A sum of squares for a cluster–Ising model on an infinite chain with second-neighbour bonds

Each site has a spin ½ with Pauli matrices X, Y, Z, and a string is a product of these. H is the sum of h over all shifts of the site numbers. Enclose the ground-state energy per site, e₀, for
  (a) h = −3Z₁Z₂X₃Z₄Z₅ + 2Z₁Z₂ − Z₁Z₃
  (b) h = −4Z₁Z₂X₃Z₄Z₅ − X₁X₂ − X₁X₃
  (c) h = −Z₁Z₂X₃Z₄Z₅ − Z₁Z₂ + 3Z₁Z₃

Bounds are rounded outwards (lower ones down, upper ones up). Unless stated otherwise, percentages come from the rounded numbers as printed.

(a) Giving each term its own lowest eigenvalue, e₀ ≥ −6. The aim is to write the energy as a constant plus squares A†A, whose means cannot be negative. H is unchanged by shifts. Average the ground state over them, and write ≃ between operators that then have equal means. In A†A, two strings with real coefficients leave a cross term only if they commute, and a relative factor i reverses that. Take
  A₁ = 10Z₂Z₃ + 5Z₂Z₄ − 3Z₃Z₄ − 2X₄ + 2iZ₁Y₃ − 8X₄Z₅Z₆
    A₁†A₁ = 206 + 100Z₃Z₄ − 60Z₂Z₄ − 40Z₂Z₃X₄ + 40Z₁Z₂X₃ − 160Z₂Z₃X₄Z₅Z₆ − 30Z₂Z₃ − 12Z₁X₃Z₄ + 32Z₅Z₆ ≃ 206 + 102Z₁Z₂ − 60Z₁Z₃ − 160Z₁Z₂X₃Z₄Z₅ − 12Z₁X₃Z₄
  A₂ = 2Z₄ + 3Z₃ − 2iZ₁Z₂Y₃Z₄Z₅ + Z₂Z₃X₄Z₅
    A₂†A₂ = 18 + 12Z₃Z₄ − 12Z₁Z₂X₃Z₄Z₅ + 6Z₂X₄Z₅ ≃ 18 + 12Z₁Z₂ − 12Z₁Z₂X₃Z₄Z₅ + 6Z₁X₃Z₄
Let W = 2A₁†A₁ + 3A₂†A₂, and compare it with the energy term by term:
operator | coefficient in W | in 120h
Z₁Z₂X₃Z₄Z₅ | 2·(−160) + 3·(−12) = −356 | −360
Z₁Z₂ | 2·102 + 3·12 = 240 | 240
Z₁Z₃ | 2·(−60) = −120 | −120
Z₁X₃Z₄ | 2·(−12) + 3·6 = −6 | 0
1 | 2·206 + 3·18 = 466 | 0
So 120h ≃ W − 466 − 4Z₁Z₂X₃Z₄Z₅ + 6Z₁X₃Z₄. As ⟨W⟩ ≥ 0 and no string's mean exceeds 1 in size, e₀ ≥ (−466 − 4 − 6)/120 = −119/30 ≥ −3.9667.

For an upper bound, start from the uniform mixture with Z₁Z₂ = Z₂Z₃ = −1, repeated every two sites. With c = cos θ and s = sin θ, U = exp(iθG/2) has U†PU = cP + i·sPG if P anticommutes with G. Apply U, with all its repeats, in turn for
  G = Z₁Y₃Z₄Z₅, c₁ = 15/17, s₁ = 8/17
  G = Z₂Z₃Y₄Z₆, c₂ = 12/13, s₂ = 5/13
Only products of the fixed strings have nonzero means in the starting state, so ⟨Z₁Z₂X₃Z₄Z₅⟩ = s₁c₂ = 96/221, ⟨Z₁Z₂⟩ = ⟨Z₂Z₃⟩ = −c₁c₂ = −180/221, ⟨Z₁Z₃⟩ = c₁² = 225/289, ⟨Z₂Z₃X₄Z₅Z₆⟩ = c₁s₂ = 75/221, ⟨Z₂Z₄⟩ = c₂² = 144/169. The terms of h and of its shift by 1 give e₀ ≤ [−3·(96/221) + 2·(−180/221) − 225/289 − 3·(75/221) + 2·(−180/221) − 144/169]/2 ≤ −3.6049.

Hence −3.9667 ≤ e₀ ≤ −3.6049, a gap of 10% of the trial energy's depth below the spectrum's mean (at 0). A ring of 12 sites gives −3.781 (uncertified). Of the unrounded lower bound's slack in that ring, in shares rounded to add up, the squares in turn hold 62%, 12%, and the leftover terms 26%.

(b) Term by term, e₀ ≥ −6. Average as before. Take
  A₁ = 10X₂X₃ − 3X₂X₄ − 2X₂X₅ + 9iZ₁Y₂Z₄Z₅
    A₁†A₁ = 194 − 60X₃X₄ − 40X₃X₅ − 180Z₁Z₂X₃Z₄Z₅ + 12X₄X₅ ≃ 194 − 48X₁X₂ − 40X₁X₃ − 180Z₁Z₂X₃Z₄Z₅
Let W = A₁†A₁:
operator | in W | in 48h
Z₁Z₂X₃Z₄Z₅ | −180 | −192
X₁X₂ | −48 | −48
X₁X₃ | −40 | −48
1 | 194 | 0
So 48h ≃ W − 194 − 12Z₁Z₂X₃Z₄Z₅ − 8X₁X₃. Thus e₀ ≥ (−194 − 12 − 8)/48 = −107/24 ≥ −4.4584.

For an upper bound, take the uniform mixture with Z₁Z₂X₃Z₄Z₅ = Z₂Z₃X₄Z₅Z₆ = 1, repeated every two sites. Only products of the fixed strings have nonzero means, so ⟨X₁X₂⟩ = ⟨X₁X₃⟩ = ⟨X₂X₃⟩ = ⟨X₂X₄⟩ = 0. The terms of h and of its shift by 1 give e₀ ≤ [−4 − 4]/2 = −4.

Hence −4.4584 ≤ e₀ ≤ −4, a gap of 11% of the trial energy's depth below the spectrum's mean (at 0). A ring of 12 sites gives −4.063.

(c) Term by term, e₀ ≥ −5. Average as before. Take
  A₁ = 2 − Z₁Z₂X₃Z₄Z₅ + 2Z₃Z₅ − iZ₁Z₂Y₃Z₅ + Z₁Z₂X₃
    A₁†A₁ = 11 − 4Z₁Z₂X₃Z₄Z₅ + 10Z₃Z₅ − 2Z₃Z₄ − 2Z₄Z₅ ≃ 11 − 4Z₁Z₂X₃Z₄Z₅ + 10Z₁Z₃ − 4Z₁Z₂
Let W = A₁†A₁:
operator | in W | in 4h
Z₁Z₂X₃Z₄Z₅ | −4 | −4
Z₁Z₂ | −4 | −4
Z₁Z₃ | 10 | 12
1 | 11 | 0
So 4h ≃ W − 11 + 2Z₁Z₃. Thus e₀ ≥ (−11 − 2)/4 = −13/4 = −3.25.

For an upper bound, take the uniform mixture with Z₁Z₃ = Z₂Z₄ = −1, repeated every two sites. Then ⟨Z₁Z₂X₃Z₄Z₅⟩ = ⟨Z₁Z₂⟩ = ⟨Z₂Z₃X₄Z₅Z₆⟩ = ⟨Z₂Z₃⟩ = 0. The terms of h and of its shift by 1 give e₀ ≤ [3·(−1) + 3·(−1)]/2 = −3.

Hence −3.25 ≤ e₀ ≤ −3, a gap of 8.3% of the trial energy's depth below the spectrum's mean (at 0). A ring of 12 sites gives −3.084.